A Schur complement for the spin-3/2 XXZ model on an open chain of three sites

The bonds ⟨ij⟩ are 1–2, 2–3. H = Σ J [SᵢˣSⱼˣ + SᵢʸSⱼʸ + Δ SᵢᶻSⱼᶻ], in the sector whose total Sᶻ is N below its maximum. Enclose the lowest eigenvalue E₀ for
  N = 4; J = 4; Δ = 2

Bounds, including intermediate ones, are rounded outwards (lower ones down, upper ones up). Percentages come from the rounded numbers as printed.

Turn site 2 by π about z, which reverses the sign of the transverse terms (Marshall). Label each site by its number m of steps down from Sᶻ = 3/2, and write each coefficient as ψ times the root of the product of the binomial coefficients C(3, m). No off-diagonal element is positive, so by Perron–Frobenius some ground state is nonnegative and has every symmetry. Up to the site permutation (1 3), the amplitudes (with their weights) are ψ₁ on 310 (6), ψ₂ on 301 (6), ψ₃ on 220 (18), ψ₄ on 211 (54), ψ₅ on 202 (9), ψ₆ on 130 (6), ψ₇ on 121 (27). The weight w counts the configurations that share an amplitude, times that product. H is symmetric for the squared norm Σ wψ², and ⟨H⟩ = Σ wψ(Hψ)/Σ wψ². On the amplitudes, H acts as
  (Hψ)₁ = −6ψ₂ − 12ψ₃
  (Hψ)₂ = −6ψ₁ − 12ψ₂ − 18ψ₄
  (Hψ)₃ = −4ψ₁ − 4ψ₃ − 12ψ₄ − 4ψ₆
  (Hψ)₄ = −2ψ₂ − 4ψ₃ − 4ψ₅ − 8ψ₇
  (Hψ)₅ = −24ψ₄ − 12ψ₅
  (Hψ)₆ = −12ψ₃ − 24ψ₆ − 18ψ₇
  (Hψ)₇ = −16ψ₄ − 4ψ₆ − 4ψ₇

Single out ψ₆, which has the lowest diagonal entry. Call its index a, and write Hₐₖ for the coefficient of ψₖ in (Hψ)ₐ. The block Q of the other amplitudes has no positive off-diagonal element. So for any positive vector u, it exceeds the diagonal matrix of the ratios dₖ = (Qu)ₖ/uₖ by a sum of squares. Eliminating those amplitudes then proves H ≥ E, if E is below every dₖ and Σₖ HₐₖHₖₐ/(dₖ − E) ≤ Hₐₐ − E. With u = (2, 3, 3, 2, 3, 3) the ratios are −27, −28, −44/3, −27, −28, −44/3, and E = −31.3 passes:
  48/(−44/3 + 31.3) + 72/(−44/3 + 31.3) ≤ 7.2145 ≤ −24 + 31.3 = 7.3.

With u = (5, 7, 9, 5, 7, 9) the ratios are −30, −204/7, −116/9, −30, −204/7, −116/9, and E = −30.73 passes:
  48/(−116/9 + 30.73) + 72/(−116/9 + 30.73) ≤ 6.7261 ≤ −24 + 30.73 = 6.73.

For an upper bound, ψ = (3, 4, 6, 3, 4, 27, 6) has Hψ = (−96, −120, −180, −96, −120, −828, −180) and ⟨H⟩ = (−1728 − 2880 − 19440 − 15552 − 4320 − 134136 − 29160)/(54 + 96 + 648 + 486 + 144 + 4374 + 972) ≤ −30.5899. Second-order perturbation theory, Hₐₐ − Σₖ HₐₖHₖₐ/(Hₖₖ − Hₐₐ), gives −24 − 12/5 − 18/5 = −30, provably too high.

Hence −30.73 ≤ E₀ ≤ −30.5899, a gap of 2.1% of the trial energy's depth below the best unsymmetrized configuration (at −24). Numerically (uncertified) E₀ ≈ −30.5957, so the lower bound has 96% of the slack.